Casimir bounds for Ni₁₃ as a ring of 13 with second-neighbour bonds

All 13 sites are Ni²⁺ (s = 1). H = Σ J Sᵢ·Sⱼ over 26 bonds (model values, cm⁻¹):
J = 8 on 1–2, 1–13, 2–3, 3–4, 4–5, 5–6, 6–7, 7–8, 8–9, 9–10, 10–11, 11–12, 12–13
J = −4 on 1–3, 1–12, 2–4, 2–13, 3–5, 4–6, 5–7, 6–8, 7–9, 8–10, 9–11, 10–12, 11–13
Bound E₀, the lowest of its 1,594,323 energies, by splitting H into solvable pieces.

Bounds are rounded outwards (lower ones down, upper ones up). Gaps, the slack and its shares come from the printed numbers.

If H is a sum of pieces, E₀ is at least the sum of their lowest eigenvalues. S(A) sums the spins on the sites A, so S(A)² = Σ s(s+1) + 2Σ Sᵢ·Sⱼ. Two such spins of sizes a and b, coupled to c (written a ⊗ b → c), have S(A)·S(B) = [c(c+1) − a(a+1) − b(b+1)]/2. Images are under the 26 symmetries generated by (2 13)(3 12)(4 11)(5 10)(6 9)(7 8) and (1 2 3 4 5 6 7 8 9 10 11 12 13).

Minimizing each bond, E₀ ≥ −13×8×1×(1 + 1) − 13×4×1×1 = −260. That would need S₁·S(2,13) = −2×2 = −4, below its minimum −3.

A star is a site with some of its neighbours. A linear program shares the couplings among stars:
  4 S₁·S(2,13) ≥ −4×1×(2 + 1) = −12 [13 images]
  −4 S₁·S₃ ≥ −4×1×1 = −4 [13 images]
Pairs in several pieces get their full J: 2×4 = 8 on 1–2 (and pairs equivalent by symmetry). So E₀ ≥ −13×12 − 13×4 = −208. Triangles such as S(1,2,3)² gain nothing. Bicliques such as S(1,2)·S(3,13) gain nothing.

S(A)², S(B)² and S(A)·S(B) commute, so mixed pieces are solvable too, bonded or not:
  −(24/161) S₁·S(3,5,6,7,8) + (6/161) S(3,5,6,7,8)² is least at 1 ⊗ 2 → 3: −(24/161)×2 + (6/161)×6 = −12/161 [26 images]
  −(24/161) S₁·S(3,4,5,12) + (6/161) S(3,4,5,12)² is least at 1 ⊗ 2 → 3: −(24/161)×2 + (6/161)×6 = −12/161 [26 images]
  −(72/161) S(1,3)·S(5,12) + (12/161) S(1,3)² + (36/161) S(5,12)² is least at 2 ⊗ 2 → 4: −(72/161)×4 + (12/161)×6 + (36/161)×6 = 0 [13 images]
  (584/161) S₁·S(2,13) + (146/161) S(2,13)² is least at 1 ⊗ 2 → 1: (584/161)×(−3) + (146/161)×6 = −876/161 [13 images]
  −(384/161) S₁·S(3,12) + (96/161) S(3,12)² is least at 1 ⊗ 2 → 3: −(384/161)×2 + (96/161)×6 = −192/161 [13 images]
Pairs in several pieces get their full J: 2×584/161 + 10×12/161 = 8 on 1–2; 292/161 + 24/161 + 8×12/161 − 6×24/161 − 2×72/161 − 2×384/161 = −4 on 1–3; 4×12/161 − 2×24/161 = 0 on 1–4, 1–6; 192/161 + 4×12/161 − 4×24/161 − 2×72/161 = 0 on 1–5; 72/161 + 2×12/161 − 4×24/161 = 0 on 1–7 (and pairs equivalent by symmetry). Subtract the squares' s(s+1) terms, (8944/161)×2 = 17888/161. So E₀ ≥ −26×12/161 − 26×12/161 − 13×876/161 − 13×192/161 − 17888/161 = −4628/23.

Any state's mean energy bounds E₀ from above. A collinear state with 2, 4, 6, 8, 10, 12 down frustrates 1–12, 1–13, 2–13 and gives −12×8 − 11×4 + 2×4 + 8 = −124. In a coupled state Sᵢ acts as gᵢS(A) (projection theorem), with g = 1 at first. Joining A to B adds the energy K times the product S(A)·S(B), where K = Σ J gᵢgⱼ over the bonds between them:
  Align S(2,13) to 2: g = 1/2, inner bonds −4×1 = −4.
  Align S(10,12) to 2: g = 1/2, inner bonds −4×1 = −4.
  S(10,12) with S₁₁, 2 ⊗ 1 → 1: product (2 − 6 − 2)/2 = −3, K = 2×8×(1/2) = 8, energy −24; g scales by (6 − 3)/2 = 3/2 and −1/2.
  S₈ with S(10,11,12), 1 ⊗ 1 → 2: product (6 − 2 − 2)/2 = 1, K = −4×(3/4) = −3, energy −3; g scales by 1/2 and 1/2.
  S₁ with S(2,13), 1 ⊗ 2 → 1: product (2 − 2 − 6)/2 = −3, K = 2×8×(1/2) = 8, energy −24; g scales by (2 − 3)/2 = −1/2 and 3/2.
  S(1,2,13) with S₄, 1 ⊗ 1 → 2: product (6 − 2 − 2)/2 = 1, K = −4×(3/4) = −3, energy −3; g scales by 1/2 and 1/2.
  S(8,10,11,12) with S₉, 2 ⊗ 1 → 1: product (2 − 6 − 2)/2 = −3, K = 8×(1/2) + 8×(3/8) − 4×(−1/4) = 8, energy −24; g scales by (6 − 3)/2 = 3/2 and −1/2.
  S(1,2,4,13) with S₃, 2 ⊗ 1 → 1: product (2 − 6 − 2)/2 = −3, K = −4×(−1/4) + 8×(3/8) + 8×(1/2) = 8, energy −24; g scales by (6 − 3)/2 = 3/2 and −1/2.
  S₆ with S(8…12), 1 ⊗ 1 → 2: product (6 − 2 − 2)/2 = 1, K = −4×(3/4) = −3, energy −3; g scales by 1/2 and 1/2.
  S(6,8…12) with S₇, 2 ⊗ 1 → 1: product (2 − 6 − 2)/2 = −3, K = 8×(1/2) + 8×(3/8) − 4×(−1/4) = 8, energy −24; g scales by (6 − 3)/2 = 3/2 and −1/2.
  S(1,2,3,4,13) with S(6…12), 1 ⊗ 1 → 2: product (6 − 2 − 2)/2 = 1, K = −4×(−3/8)×(27/64) − 4×(3/4)×(3/4) − 4×(−9/32)×(9/16) + 8×(27/64)×(9/16) = 117/128, energy 117/128; g scales by 1/2 and 1/2.
  S(1,2,3,4,6…13) with S₅, 2 ⊗ 1 → 1: product (2 − 6 − 2)/2 = −3, K = −2×4×(−1/4) + 2×8×(3/8) = 8, energy −24.
So E₀ ≤ −2×4 − 6×24 − 3×3 + 117/128 < −160.08, with S = 1.

method | certified E₀ | relative gap to −185.74
26 bonds | ≥ −260.00 | 40%
+ 143 stars | ≥ −208.00 | 12%
+ 13 triangles | ≥ −208.00 | 12%
+ 13 bicliques | ≥ −208.00 | 12%
91 pieces as above | ≥ −201.22 | 8.3%
SDP, ⟨O†O⟩ ≥ 0 for O linear in the spins (6 moments, <0.1 s) | ≥ −294.05 | 58%
SDP, O quadratic (153 moments, 0.1 s) | ≥ −188.31 | 1.4%
collinear | ≤ −124.00 | 33%
coupled | ≤ −160.08 | 14%
matrix-product state (80 multiplets kept, S = 0, 0.8 s) | ≤ −185.74 | 0

Uncertified ⟨Sᵢ·Sⱼ⟩, averaged over images, in the matrix-product state (coupled state in brackets): −1.380 (−1.222) on 1–2, 0.813 (0.634) on 1–3. The last split's slack, −185.74 + 201.22 = 15.48, divides among its pieces by how far their means in that state (from unrounded correlations) exceed their minima:
piece | mean | minimum | share with images
(584/161) S₁·S(2,13) + (146/161) S(2,13)² | −4.91 | −876/161 | 45%
−(384/161) S₁·S(3,12) + (96/161) S(3,12)² | −0.96 | −192/161 | 20%
−(72/161) S(1,3)·S(5,12) + (12/161) S(1,3)² + (36/161) S(5,12)² | 0.226 | 0 | 19%
−(24/161) S₁·S(3,5,6,7,8) + (6/161) S(3,5,6,7,8)² | −0.017 | −12/161 | 10%
−(24/161) S₁·S(3,4,5,12) + (6/161) S(3,4,5,12)² | −0.034 | −12/161 | 7%
Rounding makes the shares total 101%.